N-representability conditions along a potential curve: starting from 8 electrons in 6 orbitals of the molecule C[Se]O with its C–Se bond stretched to 2.30 Å

We compare three geometries.
A. The molecule CH₄OSe (SMILES C[Se]O), with its C–Se bond stretched from 1.95 to 2.30 Å. Bond lengths in Å: C–H6 1.09.
B. The molecule CH₄OSe, with its C–Se bond stretched from 1.95 to 3.30 Å. Bond lengths in Å: C–H6 1.09.
C. The molecule CH₄OSe, with its C–Se bond stretched from 1.95 to 4.85 Å. Bond lengths in Å: C–H6 1.09.

We keep 8 electrons in 6 localized RHF/def2-SVP orbitals, and freeze the other 44. Filled in the mean field: 1 = s(Se), 2 = σ(C–H6), 3 = σ(C–Se), 4 = p(Se). Empty: 5 = σ*(C–Se), 6 = σ*(C–H6).

H = Σ h_pq E_pq + ½ Σ (pq|rs)(E_pq E_rs − δ_qr E_ps), where E_pq = a_p†a_q + b_p†b_q, and a and b annihilate up and down electrons. Our bounds are for this finite model, defined by these rounded integrals, with h_pq = h_qp, (pq|rs) = (qp|rs) = (rs|pq) and all others zero. Repulsion integrals under 15 were replaced by their mean field. All energies are in millihartree. H leaves out the nuclear repulsion and the frozen electrons' energy, which change with the geometry, so only the gaps can be compared between geometries. Each integral is given at A/B/C.
h11 = −3025/−2916/−2791, h22 = −2836/−2566/−2330, h33 = −2906/−2374/−2109, h44 = −2579/−2406/−2273, h55 = −2506/−2256/−2001, h66 = −1946/−1658/−1431, h12 = −7/−3/−1, h13 = −214/−117/−17, h15 = 142/82/0, h23 = −87/−15/3, h24 = 3/1/0, h25 = −45/0/0, h26 = −160/−85/−70, h34 = 1/1/0, h35 = 37/127/189, h36 = −46/−50/−49, h56 = −23/−51/−69
(11|11) = 518/504/498, (11|22) = 189/147/105, (11|33) = 328/316/307, (11|44) = 430/433/432, (11|55) = 323/273/230, (11|66) = 185/145/105, (22|22) = 700/706/706, (22|33) = 343/276/234, (22|44) = 194/146/103, (22|55) = 370/364/351, (22|66) = 633/636/635, (33|33) = 473/343/290, (33|44) = 327/292/276, (33|55) = 432/340/289, (33|66) = 341/270/228, (44|44) = 431/431/430, (44|55) = 310/254/211, (44|66) = 191/143/103, (55|55) = 439/394/359, (55|66) = 370/357/341, (66|66) = 628/628/627
(13|13) = 31/48/56, (14|14) = 91/94/95, (15|15) = 41/37/33, (23|23) = 15/0/0, (25|25) = 21/25/26, (26|26) = 151/151/151, (34|34) = 18/15/15, (35|35) = 125/134/158, (45|45) = 15/0/0, (56|56) = 19/20/20
(11|15) = 20/0/0, (11|35) = −95/−120/−144, (22|13) = 16/15/0, (22|15) = −33/−18/0, (22|35) = 121/143/167, (22|36) = 23/25/32, (33|13) = 43/26/0, (33|15) = −49/−23/0, (33|23) = 21/0/0, (33|25) = 23/0/0, (33|26) = 64/43/35, (33|35) = 29/0/−16, (44|26) = 16/0/0, (44|35) = −76/−98/−121, (55|13) = 22/16/0, (55|15) = −32/−18/0, (55|23) = 15/0/0, (55|25) = 16/0/0, (55|26) = 82/79/76, (55|35) = 57/71/84, (66|13) = 15/15/0, (66|15) = −32/−18/0, (66|35) = 123/139/160, (66|36) = 17/22/29
(13|15) = −34/−42/−43, (23|25) = 17/18/18, (23|26) = 0/0/15, (25|56) = 17/18/19, (26|35) = 43/43/46, (34|45) = −15/0/0

We want one set of conditions that bounds the energy E of the lowest singlet well at all three geometries. Which are needed where? The variational 2-RDM (two-electron reduced density matrix) lower bound, or bootstrap, is a semidefinite program. Its unknowns are the one- and two-body moments (expectation values), and it minimizes ⟨H⟩ under conditions that the true state meets. The moments that it finds, the minimizer, need not be those of any state. They can be taken real, and averaged over spin rotations and the changes of orbitals' signs that leave H unchanged. We start with the sum rules ⟨N⟩ = 8, ⟨E_pq N⟩ = 8⟨E_pq⟩ and ⟨S²⟩ = 0, and with ⟨O†O⟩ ≥ 0 for every O that removes two electrons (the P condition), adds two (Q) or moves one (G). At each step we try further conditions, going on to larger ones, up to a limit, if none gains much. We shortlist them by their results, and from that list keep the cheapest that lowers the largest gap at least half as much as the best.

For orbital 1, say, α1 = a1†a1, β1 = b1†b1, α1′ = 1 − α1, n1 = E11, m1 = 2 − n1, S1 is its spin, and z1 and d1 project on zero and double occupation. Numbers are computed in floating point unless they are called proved. Proved bounds are rounded outwards. Unproved energies and gains can be off by 1 in their last digit, as we round them so that they add up. Working uses the printed numbers, an expectation value given without working uses the unrounded moments, and a 0 may be a small number rounded.

The upper bounds come from trial states. Their main configurations are given as the number of electrons in each orbital, with their weights rounded down.
At A, the lowest singlet eigenvector is at −13674.996, with 222200 96.1%, 220220 2.6%, 202202 0.70%, 211211 0.19%, 121220 0.12%, 022220 0.06%.
At B, the lowest singlet eigenvector is at −12485.479, with 222200 83.5%, 220220 13.5%, 221210 1.5%, 202202 0.62%, 121220 0.16%, 211211 0.13%.
At C, the lowest singlet eigenvector is at −11706.115, with 222200 64.7%, 220220 28.0%, 221210 5.5%, 202202 0.47%, 220211 0.41%, 200222 0.21%.

Step 1. P, Q and G leave gaps of 0.671, 1.120 and 1.313.

We look at A. We show a few of the moments, rounded, in units of 10⁻⁴. We mostly pick ones that differ a lot from the trial state's, or that a test below depends on.
moment | meaning | trial state | minimizer
d5 | σ*(C–Se) doubly occupied | 289 | 295
m2m3 | holes in σ(C–H6) times holes in σ(C–Se) | 32 | 199
m2n5 | holes in σ(C–H6) times electrons in σ*(C–Se) | 40 | 215
n5n6 | electrons in σ*(C–Se) times electrons in σ*(C–H6) | 30 | 207
E52² | a pair from σ(C–H6) to σ*(C–Se) | −223 | −497
E52E63 | electrons from σ(C–H6) to σ*(C–Se) and from σ(C–Se) to σ*(C–H6) | 450 | 534
E52E65 | electrons from σ(C–H6) to σ*(C–Se) and from σ*(C–Se) to σ*(C–H6) | 15 | 0
Against the trial state, the minimizer changes the terms of H that move no electrons by +0.98. Among the others, it saves most on moving two electrons from σ(C–H6) and σ(C–Se) to σ*(C–Se) and σ*(C–H6) (−0.69), then a pair from σ(C–H6) to σ*(C–Se) (−0.58), then a pair from σ(C–H6) to σ*(C–H6) (−0.23).
With K = n5 + n6 electrons excited, ⟨K(K − 1)⟩/⟨K⟩ would be 1 for double excitations alone. It is 1.02 in the trial state and 1.47 in the minimizer, whose excitations come in larger bunches.

To find the numbered tests, we scan thousands of simple inequalities at the minimizer, and pick a few that it breaks, favouring short ones with a large estimated gain.

Erdahl's T2 condition is ⟨O†O + OO†⟩ ≥ 0 for any sum O of products of a creator followed by two annihilators. The three-body terms cancel.
(1) This tests the amplitude for moving two electrons from σ(C–H6) and σ*(C–Se) to σ(C–Se) and σ*(C–H6) with the T2 operators u = b5†b2a5, v = b5†a5b6 and w = b5†a3b6, writing (u,v) for ⟨u†v + vu†⟩.
(u,u) = ⟨β2α5β5′ + β2′α5′β5⟩ = ⟨½ n5 − d5 − ⅔ S2·S5⟩ = ½(612) − 295 − ⅔(−3) = 13
(v,v) = ⟨α5β5′β6 + α5′β5β6′⟩ = ⟨½ n5 − d5 − ⅔ S5·S6⟩ = ½(612) − 295 − ⅔(3) = 9
(w,w) = ⟨α3β5′β6 + α3′β5β6′⟩ = ⟨½ n6 + ¼ m3n5 − ¼ m3n6 − ¼ n5n6 + ⅓ S3·S5 − ⅓ S3·S6 − ⅓ S5·S6⟩ = ½(177) + ¼(1128) − ¼(195) − ¼(207) + ⅓(−16) − ⅓(−6) − ⅓(3) ≈ 266
(u,v) = ⟨−b6†b2α5 + b6†b2β5⟩ = ⟨−⅙ E62n5 − ⅓ E52E65⟩ = −⅙(−31) − ⅓(0) ≈ 5.2
(u,w) = ⟨−a3†b6†b2a5⟩ = ⟨−⅙ E32E65 − ⅓ E62E35⟩ = −⅙(−105) − ⅓(237) = −61.5
(v,w) = ⟨−a5†a3β5 + a5†a3β6⟩ = ⟨−½ E53n5 + ⅓ E53n6 + ⅙ E63E56⟩ = −½(−58) + ⅓(−11) + ⅙(20) ≈ 28.7
For O = 4u − 3v + w, (O,O) = 16(13) + 9(9) + 266 − 24(5.2) + 8(−61.5) − 6(28.7) = −234, which is impossible. The trial state gives 58. Mixing in 234/292 ≈ 80% of the trial state would repair it, so alone it can close at most that much of the gap.

We look at B.
moment | meaning | trial state | minimizer
m2m3 | holes in σ(C–H6) times holes in σ(C–Se) | 67 | 153
m3n6 | holes in σ(C–Se) times electrons in σ*(C–H6) | 86 | 170
n5n6 | electrons in σ*(C–Se) times electrons in σ*(C–H6) | 76 | 168
E52E23 | electrons from σ(C–H6) to σ*(C–Se) and from σ(C–Se) to σ(C–H6) | 4 | −43
E52E63 | electrons from σ(C–H6) to σ*(C–Se) and from σ(C–Se) to σ*(C–H6) | 281 | −154
Against the trial state, the minimizer changes the terms of H that move no electrons by +1.45. Among the others, it saves most on moving two electrons from σ(C–H6) and σ(C–Se) to σ*(C–Se) and σ*(C–H6) (−1.39), then a pair from σ(C–H6) to σ*(C–Se) (−0.67).

T1 is like T2, but for products of three annihilators.
(2) This tests the amplitude for moving an electron from σ(C–Se) to σ*(C–Se) with the T1 operators u = b2a3a6, v = a2b5a6 and w = a2b2a5.
(u,u) = ⟨β2α3α6 + β2′α3′α6′⟩ = ⟨½ n6 + ¼ m2m3 − ¼ m2n6 − ¼ m3n6 − ⅓ S2·S3 − ⅓ S2·S6 + ⅓ S3·S6⟩ = 13
(v,v) = ⟨α2β5α6 + α2′β5′α6′⟩ = ⟨½ m2 − ¼ m2n5 − ¼ m2n6 + ¼ n5n6 − ⅓ S2·S5 + ⅓ S2·S6 − ⅓ S5·S6⟩ = 5
(w,w) = ⟨α2β2α5 + α2′β2′α5′⟩ = ⟨½ n5 + z2 − ½ m2n5⟩ = 1495
(u,v) = ⟨−a2†b5†b2a3⟩ = ⟨⅙ E53m2 − ⅓ E52E23⟩ = 14
(u,w) = ⟨−a3†a6†a5a2⟩ = ⟨−⅙ E32E65 + ⅙ E62E35⟩ = 140
(v,w) = ⟨a6†b5†b2a5⟩ = ⟨⅙ E62n5 + ⅓ E52E65⟩ = −22
For O = 11u − 10v − w, (O,O) = 121(13) + 100(5) + 1495 − 220(14) − 22(140) + 20(−22) = −3032, which is impossible. The trial state gives 1423.

We look at C.
moment | meaning | trial state | minimizer
z2 | σ(C–H6) empty | 76 | 85
m2m3 | holes in σ(C–H6) times holes in σ(C–Se) | 120 | 179
m2n6 | holes in σ(C–H6) times electrons in σ*(C–H6) | 318 | 359
n5n6 | electrons in σ*(C–Se) times electrons in σ*(C–H6) | 161 | 226
E52E63 | electrons from σ(C–H6) to σ*(C–Se) and from σ(C–Se) to σ*(C–H6) | 15 | −424
Against the trial state, the minimizer changes the terms of H that move no electrons by +0.96. Among the others, it saves most on moving two electrons from σ(C–H6) and σ(C–Se) to σ*(C–Se) and σ*(C–H6) (−1.44), then an electron from σ(C–H6) to σ*(C–H6) (−0.77), then a pair from σ(C–H6) to σ*(C–Se) (−0.62).

(3) This tests the amplitude for moving an electron from σ(C–H6) to σ*(C–H6) with the T2 operators u = b2†a2a6 and v = b5†a2a5.
(u,u) = ⟨α2β2′α6 + α2′β2α6′⟩ = ⟨½ m2 − z2 + ⅔ S2·S6⟩ = ½(191) − 85 + ⅔(−13) ≈ 1.8
(v,v) = ⟨α2α5β5′ + α2′α5′β5⟩ = ⟨½ n5 − d5 + ⅔ S2·S5⟩ = ½(6277) − 2833 + ⅔(7) ≈ 310
(u,v) = ⟨−a6†b5†b2a5⟩ = ⟨−⅙ E62n5 − ⅓ E52E65⟩ = −⅙(−463) − ⅓(79) ≈ 51
For O = 9u − v, (O,O) = 81(1.8) + 310 − 18(51) ≈ −462, which is impossible. The trial state gives 199.

(4) This tests the amplitude for moving two electrons from σ(C–Se) and σ*(C–Se) to σ*(C–H6) with the T1 operators u = a2a6b6 and v = a2a3b5.
(u,u) = ⟨α2α6β6 + α2′α6′β6′⟩ = ⟨½ m2 + d6 − ½ m2n6⟩ = ½(191) + 83 − ½(359) = −1, which is already impossible
(v,v) = ⟨α2α3β5 + α2′α3′β5′⟩ = ⟨½ n5 + ¼ m2m3 − ¼ m2n5 − ¼ m3n5 + ⅓ S2·S3 − ⅓ S2·S5 − ⅓ S3·S5⟩ = ½(6277) + ¼(179) − ¼(186) − ¼(11947) + ⅓(−9) − ⅓(7) − ⅓(−418) = 284
(u,v) = ⟨a6†b6†b5a3⟩ = ⟨½ E63E65⟩ = ½(70) = 35
For O = 12u − v, (O,O) = 144(−1) + 284 − 24(35) = −700, which is impossible. The trial state gives 509.

Braces limit O to some orbitals. Three sets in braces give the orbitals for each of O's three factors. Doublet or quartet limits O to that spin.
A condition's cost is its number of Lagrange multipliers: one for an equation or inequality, and r(r + 1)/2 for each spin block with r rows, which makes 2034 for P, Q and G. Its gain is the rise in the bound when we add it and solve again.
To search for good orbitals for a type of condition, we estimate the gains of many choices at one geometry, solve with up to three of the most promising, and list the best at that geometry. Other candidates may just take the orbitals of a numbered test. In all we solve with 21 conditions, and list 13.
condition | cost | gain at A | gain at B | gain at C | largest gap
(1) alone | 1 | 0.068 | 0.000 | 0.000 | 1.313
T1 on {2}{2,6}{3,5} | 24 | 0.103 | 0.204 | 0.346 | 0.967
T1 on {2}{3,6}{5,6} | 34 | 0.044 | 0.243 | 0.353 | 0.960
doublet T2 on {2}†{2,6}{3,5} | 36 | 0.041 | 0.186 | 0.255 | 1.058
T2 on {1,2} | 39 | 0.000 | 0.000 | 0.000 | 1.313
quartet T2 on {2,3,5}†{2,6}{3,6} | 45 | 0.095 | 0.270 | 0.480 | 0.850
T2 on {5}†{2,6}{3,5} | 46 | 0.138 | 0.030 | 0.000 | 1.313
T2 on {2,3,5,6}†{2}{6} | 46 | 0.025 | 0.138 | 0.167 | 1.146
T2 on {2,5}†{2}{5,6} | 46 | 0.040 | 0.104 | 0.194 | 1.119
(3) for every choice of orbitals | 120 | 0.019 | 0.071 | 0.142 | 1.171
quartet T1 | 210 | 0.000 | 0.000 | 0.000 | 1.313
T1 on {2,3,5,6} | 220 | 0.447 | 0.824 | 1.146 | 0.296
T2 on {2,3,5}†{2,5}{2,6} | 276 | 0.337 | 0.597 | 0.660 | 0.653
We keep T1 on {2,3,5,6}, and the gaps become 0.224, 0.296 and 0.167.

Step 2. The largest gap is at B.
moment | meaning | trial state | minimizer
m2m4 | holes in σ(C–H6) times holes in p(Se) | 0 | 19
m4n6 | holes in p(Se) times electrons in σ*(C–H6) | 0 | 20
n5n6 | electrons in σ*(C–Se) times electrons in σ*(C–H6) | 76 | 101
E62 | an electron from σ(C–H6) to σ*(C–H6) | −284 | −283
E62E53 | electrons from σ(C–H6) to σ*(C–H6) and from σ(C–Se) to σ*(C–Se) | −663 | −726

(5) This tests the amplitude for moving a pair from σ(C–H6) to σ*(C–H6) with the T2 operators u = b2†a4a6, v = b4†a2a6 and w = b6†a2a4.
(u,u) = ⟨β2′α4α6 + β2α4′α6′⟩ = ⟨½ m4 − ¼ m2m4 + ¼ m2n6 − ¼ m4n6 + ⅓ S2·S4 + ⅓ S2·S6 + ⅓ S4·S6⟩ = 71
(v,v) = ⟨α2β4′α6 + α2′β4α6′⟩ = ⟨½ m2 − ¼ m2m4 − ¼ m2n6 + ¼ m4n6 + ⅓ S2·S4 + ⅓ S2·S6 + ⅓ S4·S6⟩ = 3
(w,w) = ⟨α2α4β6′ + α2′α4′β6⟩ = ⟨1 − ½ m2 − ½ m4 − ½ n6 + ¼ m2m4 + ¼ m2n6 + ¼ m4n6 + ⅓ S2·S4 + ⅓ S2·S6 + ⅓ S4·S6⟩ = 9900
(u,v) = ⟨−a4†b4†b2a2⟩ = ⟨−½ E42²⟩ = 2
(u,w) = ⟨a6†b6†b2a2⟩ = ⟨½ E62²⟩ = −860
(v,w) = ⟨−a6†b6†b4a4⟩ = ⟨−½ E64²⟩ = 9
For O = 12u − 4v + w, (O,O) = 144(71) + 16(3) + 9900 − 96(2) + 24(−860) − 8(9) = −732, which is impossible. The trial state gives 183.

We can ask that a few orbitals have a positive reduced density matrix, with only the electron numbers and spins that the other orbitals can complete. Its higher moments are new unknowns, shared with any other condition on those orbitals.
We solve with 24 conditions, and list 10.
condition | cost | gain at A | gain at B | gain at C | largest gap
T2 on {1,2} | 39 | 0.000 | 0.000 | 0.000 | 0.296
quartet T2 on {1,3,5,6}†{2,6}{5,6} | 78 | 0.012 | 0.011 | 0.003 | 0.285
density matrix of {2,4,6} | 91 | 0.000 | 0.027 | 0.025 | 0.269
T1 on {2,4,5,6} | 220 | 0.000 | 0.019 | 0.015 | 0.277
doublet T2 on {2,5}†{2,5}{3,5,6} | 253 | 0.000 | 0.017 | 0.000 | 0.279
T1 on {2,6}{3,5}{1,3,5,6} | 289 | 0.004 | 0.042 | 0.013 | 0.254
doublet T2 on {3,5}†{2,6}{1,3,5} | 300 | 0.018 | 0.007 | 0.000 | 0.289
T2 on {2,4,6} | 423 | 0.000 | 0.026 | 0.017 | 0.270
density matrix of {2,3,5,6} | 507 | 0.188 | 0.284 | 0.162 | 0.036
T2 on {1,2,3,5}†{2,6}{3,5} | 664 | 0.069 | 0.084 | 0.012 | 0.212
We keep the density matrix of {2,3,5,6}, and the gaps become 0.036, 0.012 and 0.005.

T2′ extends T2 by letting each of its two squares add its own single annihilators, on any of the same orbitals, to O.
The non-parallelity error, the largest gap less the smallest, has gone from 0.642 to 0.031. For comparison, P, Q and G would leave 0.155, 0.164 and 0.116 with all of T1 at a cost of 2695, or 0.003, 0.002 and 0.004 with all of T2′ at a cost of 30201.

For the conditions that we kept, the Lagrange multipliers write H as a constant plus terms with nonnegative expectation values (a sum-of-squares certificate, too long to print). Rounding them and the trial states, checking in exact arithmetic and rounding the result outwards proves −13675.033 ≤ E(A) ≤ −13674.995, −12485.491 ≤ E(B) ≤ −12485.478 and −11706.120 ≤ E(C) ≤ −11706.114.
Evaluating the certificate in the trial state shows where the remaining gap at A is, rounded so as to add up: 0.004 in Q, 0.022 in G and 0.010 in the density matrix of {2,3,5,6}. The other conditions have under 0.001 each.